A Delsarte–Yudin test of an eigenspace embedding of the Higman–Sims graph as a ground state of 1/r⁴ on S²¹

N = 100 classical particles lie on the unit sphere in ℝ²², and r is the chord between two. The energy E sums 1/r⁴ over all 4950 pairs, and E₀ is its minimum. The candidate is the vertices of the Higman–Sims graph, which is distance-regular with intersection array {22, 21; 1, 6}, projected on the eigenspace −8 of its adjacency matrix and normalized.

Bounds are rounded outwards (lower ones down, upper ones up).

A vertex has 22, 77 others at graph distances 1, 2. The eigenvalue equation for the inner products t_i at distance i reads 22t₁ = −8, 1 + 21t₂ = −8t₁, so they are −4/11, 1/11. Their squares sum to 50/11 over all vertices, which confirms the dimension 100/(50/11) = 22.

With t = x·y = 1 − r²/2, a pair has f(t) = 1/(2 − 2t)². The zonal polynomials of S²¹ are P₁ = t, P₂ = (22t² − 1)/21, P₃ = (8t³ − t)/7, P₄ = (208t⁴ − 48t² + 1)/161, … Decimals are calculated from unrounded values, and then rounded.
t | partners n | f | P₂ | P₃ | P₄
−4/11 | 22 | 121/900 | 1/11 | −4/1331 | −3577/336743
1/11 | 77 | 121/400 | −3/77 | −113/9317 | 9041/2357201
So E/N = ½ Σ n f = 94501/7200. The candidate's structure factors S_k = 1 + Σ n P_k are S₁ = 0, S₂ = 0, S₃ = 0, S₄ = 32500/30613, so it's a 3-design. Any configuration's S_k are sums of squares, and for h = Σ c_k P_k,
2E/N = 100c₀ − h(1) + Σ n (f − h) + Σ_(k≥1) c_k S_k.
A bound needs h ≤ f and c₁, c₂, … ≥ 0.

Equality needs h to touch f at each of the candidate's values of t, tangentially. That takes degree 3, which the design's strength covers. The divided differences of f at −4/11, −4/11, 1/11, 1/11 are
order 0: 121/900, 121/900, 121/400, 121/400
order 1: 1331/6750, 1331/3600, 1331/2000
order 2: 102487/270000, 14641/22500
order 3: 161051/270000
Newton's products expand as
t + 4/11 = 4/11 + P₁
(t + 4/11)² = 43/242 + (8/11) P₁ + (21/22) P₂
(t + 4/11)²(t − 1/11) = 45/2662 + (185/968) P₁ + (147/242) P₂ + (7/8) P₃
So h = 25531/90000 + 0.58724213 P₁ + (65219/90000) P₂ + 0.52192454 P₃. The slack f − h = (14641/270000)(t + 4/11)²(t − 1/11)²(14 − 11t)/(1 − t)² is nonnegative on [−1, 1).

Hence E₀/N ≥ (100c₀ − h(1))/2 = (100 × 25531/90000 − 847/400)/2. Both slack sums vanish exactly on the candidate, so it is a ground state, and 13.12513 ≤ E₀/N ≤ 13.12514. Newton's products have no negative coefficient on P₁, P₂, …, so the proof works for every f with nonnegative derivatives: the candidate is universally optimal in Cohn and Kumar's sense.

Lower degrees give 12.12 (degree 1, contacts at −0.01) and 12.69 (degree 2, contacts at −1, 0.026).